The second [3,1]D level of four electrons on a many-valley donor of charge 18, by projecting the repulsion

In an isotropic effective-mass model, four electrons with spin and valley labels are bound to a fixed charge Z = 18. In the continuum and in effective hartree, H = Σᵢ(pᵢ²/2 − 18/rᵢ) + Σᵢ<ⱼ 1/rᵢⱼ. The sector [3,1]D has an orbital function of Young symmetry [3,1] (three electrons can share an orbital, but not four), L = 2 and even parity, with multiplets at E₁ ≤ E₂ ≤ …. Enclose E₂.

Bounds and ranges are rounded outwards (lower ends down, upper ends up), with the blocks' levels rounded down. The shares kept and each step's gap come from the printed numbers.

Without repulsion the orbitals lie at −162/n², and [3,1]D begins with 1s³3d at −504; 1s³4d at −496.125; 1s³5d at −492.48. So E₂ ≥ −496.125. As Z → ∞ the second level becomes 1s³4d. The hydrogenic Slater integrals of 1s³4d, in units of Z, are F⁰ = 5/8 for 1s²; F⁰ = 121973/1953125, G² = 32192/48828125 for 1s4d.

For a projector P on pair functions, Cauchy–Schwarz gives 1/r₁₂ ≥ P(P r₁₂ P)⁻¹P (Bazley). With a single function this replaces ⟨1/r₁₂⟩ by 1/⟨r₁₂⟩. At Z = 18 the six pairs of 1s³4d [3,1]D are:
pair | number | ⟨1/r₁₂⟩ | ⟨r₁₂⟩ | share kept
1s² [2]S | 3 | F⁰ = 11.25 | 0.1215 | 73%
1s4d [1,1]D | 2 | F⁰ − G²/5 = 1.122 | 1.170 | 76%
1s4d [2]D | 1 | F⁰ + G²/5 = 1.126 | 1.170 | 76%
Summed over pairs, that keeps 27.3 of a repulsion of 37.1.

Let P cover all pairs from 1s, 3d–4d, so that an electron outside this set feels no repulsion. Lower all omitted orbitals of each l to the first of them, written for instance ≥5d (Fox). This comparison Hamiltonian splits into blocks. The inner block, with all four in the set, has 62 states, starting at −474.092 and −468.604. The others have infinitely degenerate levels. Here are the lowest few, one for each symmetry of the core, which is named by its largest component:
1s³ [3]S + ≥5d: −461.315 − 162/25 ≥ −467.795
1s² [2]S + ≥2p, ≥2p: −315.772 − 162/4 − 162/4 ≥ −396.772
No such block undercuts −468.604, so E₂ ≥ −468.604.

Next we add hydrogenic shells or compact orbitals r^(l+j) exp(−36r), j = 0, 1, …, whose one-electron levels are also replaced by lower bounds. Compact (1,1) means one s and one p in all. At each step E₂ lies above the lesser of the two block columns, and below full CI in the same orbitals, all verified in interval arithmetic. Gaps are relative to 36.110, the best CI energy's rise above −496.125, and times leave out the integrals and the other moves.
step | added | states | inner block's second level | lowest other block | CI | gap | seconds | other moves tried, and their gaps
1 | 1s, 3d–4d | 62 | −468.604 | [3]S + ≥5d at −467.795 | −458.620 | 28% | 0.08 | –
2 | compact (1,1) | 159 | −462.922 | [3]S + ≥5d at −462.112 | −458.933 | 11% | 0.06 | 5d: 26%
3 | compact (2,2,1) | 987 | −461.529 | [3]S + ≥5d at −460.721 | −459.286 | 6.2% | 0.2 | 5d: 9.3%
4 | 5d | 1968 | −461.460 | [3]S + ≥6d at −458.741 | −459.831 | 4.5% | 0.2 | compact (3,3,2,1): 4.7%; 4f: 6.2%
5 | compact (3,3,2,1) | 8452 | −461.044 | [3]S + ≥6d at −458.338 | −459.942 | 3.1% | 3.6 | 6d: 4.3%; 4f: 4.5%
6 | compact (5,4,3,2) | 27990 | −460.845 | [3]S + ≥6d at −458.158 | −459.978 | 2.4% | 11 | 6d: 2.9%; 4f: 3.1%
7 | 6d | 37839 | −460.817 | [3]S + ≥7d at −456.965 | −460.015 | 2.2% | 9.0 | 4f: 2.4%
Thus −460.817 ≤ E₂ ≤ −460.015, from step 7.

These diagnostics are uncertified, and use unrounded values. The last CI state's repulsion of 35.0 comes mainly from the pair symmetries below. The fourth column is the share that the projection misses in each step's own CI state. The last is how far the second inner level, whichever state that then is, falls if this symmetry's repulsion is dropped.
symmetry | pairs | repulsion | missed at steps 1–7 | fall
[2]S | 3.00 | 32.1 | 27%, 6.7%, 3.3%, 3.3%, 2.4%, 1.9%, 1.9% | 32.3
[1,1]D | 2.00 | 1.90 | 23%, 23%, 21%, 7.2%, 5.6%, 4.0%, 3.1% | 1.94
[2]D | 1.00 | 0.951 | 23%, 23%, 21%, 7.4%, 5.7%, 4.0%, 3.1% | 0.961
In all 0.69 is missed, 87% of it in [2]S pairs, against a last gap of 0.802. Traces aside, the CI state (in brackets, the inner block's) has 3.000 (3.000) s and 1.000 (1.000) d electrons, and in unscreened orbitals it includes 81% (88%) 1s³4d, 14% (7.7%) 1s³5d, 3.4% (2.7%) 1s³3d and 1.0% (0.33%) 1s³6d.

The [3,1]D continuum starts at the lowest [3]S level of three electrons, which a separate calculation puts in [−453.06, −453.05]. So E₂ is bound by 6.95 to 7.77. Step 7's other eigenvalues put E₁ in [−466.309, −465.508]. With the inner block's next level in place of its second, the lower bound on E₃ first clears −460.015 at step 4, with −458.883, and reaches −458.267 at step 7, which proves E₃ − E₂ ≥ 1.748.

Beyond first order, Δ = E₂ + (49/32)Z² − 2.06222Z lies in [−1.812, −1.009]. Projection and CI at other charges give:
Z = 6 (1s, 3d–6d + 14 compact): E₂ in [−44.075, −43.825], Δ in [−1.324, −1.073]
Z = 10 (1s, 3d–6d + 14 compact): E₂ in [−133.910, −133.566], Δ in [−1.408, −1.063]